The best order of 6 unequal ions in a quartic well

6 classical particles move on the x axis: 4 of kind A (charge q = 1, trap energy 0.25x⁴), 1 of kind B (charge q = 2, trap energy 0.5x⁴) and 1 of kind C (charge q = 9, trap energy 2.25x⁴). A pair at distance r adds qq′/r. Find the order in the ground state, and enclose its energy E₀.

Bounds, including the cost of other orders, are rounded outwards (lower ones down, upper ones up), and the closest rival's energy down and its slack up. Percentages come from the printed bounds.

In a fixed order each pair energy is convex in x′ − x, so it lies above its tangent at trial positions, a constant force qq′/r². The particles then decouple. With G the net force on one from the others, minimizing qx⁴/4 − Gx gives E ≥ E_trial − Σ [qx⁴/4 − Gx + ¾(G⁴/q)^(1/3)] for that whole order. Take ABAAAC at −2.029, −1.454, −0.906, −0.46, 0.024, 1.194. For each later particle, a row gives the distance, the pair energy and the force on that particle.
A₁ | 0.575, 3.478261, 6.0491 | 1.123, 0.890472, 0.7929 | 1.569, 0.637349, 0.4062 | 2.053, 0.487092, 0.2373 | 3.223, 2.792429, 0.8664
B₂ | 0.548, 3.649635, 6.6599 | 0.994, 2.012072, 2.0242 | 1.478, 1.35318, 0.9155 | 2.648, 6.797583, 2.5671
A₃ | 0.446, 2.242152, 5.0272 | 0.93, 1.075269, 1.1562 | 2.1, 4.285714, 2.0408
A₄ | 0.484, 2.066116, 4.2688 | 1.654, 5.441354, 3.2898
A₅ | 1.17, 7.692308, 6.5746
particle | G | qx³ | slack
A₁ | −8.3519 | −8.3531 | 5.5×10⁻⁸
B₂ | −6.1176 | −6.1478 | 3.6×10⁻⁵
A₃ | −0.7714 | −0.7437 | 0.00015
A₄ | −0.101 | −0.0973 | 1.0×10⁻⁵
A₅ | 0.0032 | 1×10⁻⁵ | 0.00028
C₆ | 15.3387 | 15.3199 | 4.6×10⁻⁶
The rows' pair energies sum to 8.285603 + 13.81247 + 7.603135 + 7.50747 + 7.692308, and the trap adds 11.224460. The minimum for ABAAAC is therefore in [56.12496, 56.12545].

trial for ABAAAC | lower | upper | gap/E₀
equal spacing 0.6 from −2.1, matched to the equilibrium | −5 | 63 | 121%
equilibrium rounded to 0.1 | 52.3 | 56.3 | 7.1%
equilibrium rounded to 0.01 | 56.061 | 56.128 | 0.12%
equilibrium rounded to 0.001 | 56.12496 | 56.12545 | 0.00087%

The closest rival, AABAAC, taken at −2.048, −1.603, −1.062, −0.483, 0.011, 1.191, has the unbalanced forces −0.019, 0.002, 0.037, −0.025, −0.009, 0.027, so it can't go below its energy less its slack, 56.1702 − 0.0021 = 56.1681. Certifying all 15 orders (up to reflection) at their equilibria, in interval arithmetic, took 0.02 s.
rank | order | spacings | E, at least
1 | ABAAAC | 0.58, 0.55, 0.45, 0.48, 1.17 | 56.12543
2 | AABAAC | 0.45, 0.54, 0.58, 0.49, 1.18 | 56.1701
3 | AAABAC | 0.44, 0.42, 0.55, 0.64, 1.20 | 56.370
4 | BAAAAC | 0.54, 0.42, 0.44, 0.48, 1.16 | 56.376
5 | AAAABC | 0.44, 0.41, 0.42, 0.59, 1.39 | 56.701
6 | ABAACA | 0.59, 0.58, 0.49, 1.22, 1.11 | 56.928
7 | AABACA | 0.46, 0.56, 0.64, 1.24, 1.11 | 57.041
8 | ACAAAB | 1.10, 1.21, 0.48, 0.45, 0.56 | 57.13
9 | AAABCA | 0.45, 0.43, 0.59, 1.44, 1.11 | 57.37
10 | AACABA | 0.48, 1.08, 1.24, 0.63, 0.60 | 58.41
11 | AACAAB | 0.47, 1.07, 1.22, 0.48, 0.58 | 58.54
12 | AABCAA | 0.47, 0.59, 1.43, 1.08, 0.48 | 58.66
13 | AAAACB | 0.45, 0.44, 0.47, 1.21, 1.27 | 58.71
14 | AAACBA | 0.46, 0.46, 1.15, 1.34, 0.61 | 59.32
15 | AAACAB | 0.46, 0.46, 1.14, 1.16, 0.61 | 59.33
The first equilibrium's energy is at most 56.12544. So 56.12543 ≤ E₀ ≤ 56.12544, and the ground state is ABAAAC. Any inequivalent order costs at least 0.044 more, about 0.078% of E₀.